Quantum Max Cut on a graph with 11 vertices and 21 edges

On 11 qubits, hᵢⱼ = (1 − SWAPᵢⱼ)/2 projects on a singlet. Bound the top eigenvalue λ of Σ hᵢⱼ over the 21 edges 1–2, 1–7, 1–10, 2–3, 2–6, 2–8, 3–4, 3–7, 4–5, 4–9, 4–11, 5–6, 5–10, 5–11, 6–7, 7–8, 7–11, 8–9, 9–10, 9–11, 10–11.

Bounds are rounded outwards (lower ones down, upper ones up). Percentages come from the printed bounds, and the share of λ that the matching achieves is rounded down.

Any state's score bounds λ from below. A maximum cut, {1,3,4,6,8,10,11} | {2,5,7,9}, misses 1–10, 3–4, 4–11, 10–11, and scores 17/2 as a product state. Singlets on the matching 1–10, 2–3, 4–11, 5–6, 8–9 leave 1/4 on the other edges, and score 5 + 16/4 = 9.

From above, a star of d edges has Σh ≤ (d+1)/2, so the positive parts of 2⟨h⟩ − 1 form a fractional matching. Its dual, yᵢ + yⱼ ≥ 1 with y = 1/2 on every vertex, gives λ ≤ (21 + 5.5)/2 = 13.25.

Squares of Hermitian operators are nonnegative, and expand by h² = h and {hᵢⱼ, hᵢₖ} = (hᵢⱼ + hᵢₖ − hⱼₖ)/2. Images are under the 8 symmetries generated by (5 9)(6 8), (1 3)(4 10) and (1 6)(3 8)(4 9)(5 10).
  (5 − 2(h₁,₂ + h₁,₇) − 3h₁,₁₀)² = 25 − 11(h₁,₂ + h₁,₇) − 15h₁,₁₀ − 2h₂,₇ − 3(h₂,₁₀ + h₇,₁₀), weight 5, 4 images
  (5 − 2(h₁,₂ + h₂,₃ + h₂,₆ + h₂,₈))² = 25 − 10(h₁,₂ + h₂,₃ + h₂,₆ + h₂,₈) − 2(h₁,₃ + h₁,₆ + h₁,₈ + h₃,₆ + h₃,₈ + h₆,₈), weight 13
  (7 − 2(h₁,₇ + h₃,₇ + h₆,₇ + h₇,₈) − 3h₇,₁₁)² = 49 − 15(h₁,₇ + h₃,₇ + h₆,₇ + h₇,₈) − 21h₇,₁₁ − 2(h₁,₃ + h₁,₆ + h₁,₈ + h₃,₆ + h₃,₈ + h₆,₈) − 3(h₁,₁₁ + h₃,₁₁ + h₆,₁₁ + h₈,₁₁), weight 9
  (8 − 4(h₁,₁₀ + h₁₀,₁₁) − 3(h₅,₁₀ + h₉,₁₀))² = 64 − 28(h₁,₁₀ + h₁₀,₁₁) − 22.5(h₅,₁₀ + h₉,₁₀) − 6(h₁,₅ + h₁,₉ + h₅,₁₁ + h₉,₁₁) − 8h₁,₁₁ − 4.5h₅,₉, weight 4, 4 images
  (2 − (h₄,₁₁ + h₅,₁₁ + h₉,₁₁ + h₁₀,₁₁))² = 4 − 1.5(h₄,₁₁ + h₅,₁₁ + h₉,₁₁ + h₁₀,₁₁) − 0.5(h₄,₅ + h₄,₉ + h₄,₁₀ + h₅,₉ + h₅,₁₀ + h₉,₁₀), weight 20
The weighted sum is ≥ 0, with constant 4×5×25 + 13×25 + 9×49 + 4×4×64 + 20×4 = 2370. Dropping non-edges, each coefficient of −h should reach 190:
  1–2, 2–3, 2–6, 2–8: 5×11 + 13×10 = 185, short by 5 each
  1–7, 3–7, 6–7, 7–8: 5×11 + 9×15 = 190
  1–10, 3–4, 5–6, 8–9: 5×15 + 4×28 = 187, short by 3 each
  4–5, 4–9, 5–10, 9–10: 2×4×22.5 + 20×0.5 = 190
  4–11, 5–11, 9–11, 10–11: 4×28 + 2×4×6 + 20×1.5 = 190
  7–11: 9×21 = 189, short by 1
Since h ≤ 1, λ ≤ (2370 + 33)/190 < 12.6474.

Diagonalization certifies 11.34564 ≤ λ ≤ 11.34565. Measured from the lower end, the stars are 17% off and these squares 11%. At level k of a hierarchy, a semidefinite program finds the best sum of squares of degree-k polynomials in Paulis or swaps:
  Pauli level 1 (16 moments): λ ≤ 16.9585, 49% off
  swap level 1 (189 moments): λ ≤ 11.7240, 3.3% off
  Pauli level 2 (189 moments, 0.2 s): λ ≤ 11.5014, 1.4% off
  swap level 1 plus products of two edges (885 moments, 2 s): λ ≤ 11.34577, 0.0011% off

Uncertified ⟨h⟩ at swap level 1 (in brackets, the top eigenstate), for one edge of each symmetry class: 0.59 (0.60) on 1–2, 0.56 (0.58) on 1–7, 0.69 (0.56) on 1–10, 0.48 (0.52) on 4–5, 0.47 (0.44) on 4–11, 0.57 (0.58) on 7–11. The relaxation puts 17.743 on the 55 pairs within {1…11}, where a total spin ≥ 1/2 allows (11 − 1)(11 + 3)/8 = 17.5. That constraint alone gives 11.6656, closing 15% of the gap.

Total spin 11/2 scores 0. For each lower total spin S, the top eigenvalue, and its bound from swap level 1 with ⟨hS²⟩ = S(S+1)⟨h⟩ imposed:
  S = 9/2, irrep [10,1], dimension 11 − 1 = 10: x/2 ≈ 3.676, where x⁴ − 19x³ + 127x² − 346x + 308 = 0; bound 3.680
  S = 7/2, irrep [9,2], dimension 55 − 11 = 44: 6.522; bound 6.810
  S = 5/2, irrep [8,3], dimension 165 − 55 = 110: 8.915; bound 9.168
  S = 3/2, irrep [7,4], dimension 330 − 165 = 165: 10.641; bound 10.818
  S = 1/2, irrep [6,5], dimension 462 − 330 = 132: 11.346; bound 11.644
Only S = 1/2 has a bound reaching λ.

By the printed squares alone, the matching achieves 9/12.6474 ≥ 71.1% of λ. With an integral matching the star formula would read (21 + 5)/2 = 13, and the squares prove that too.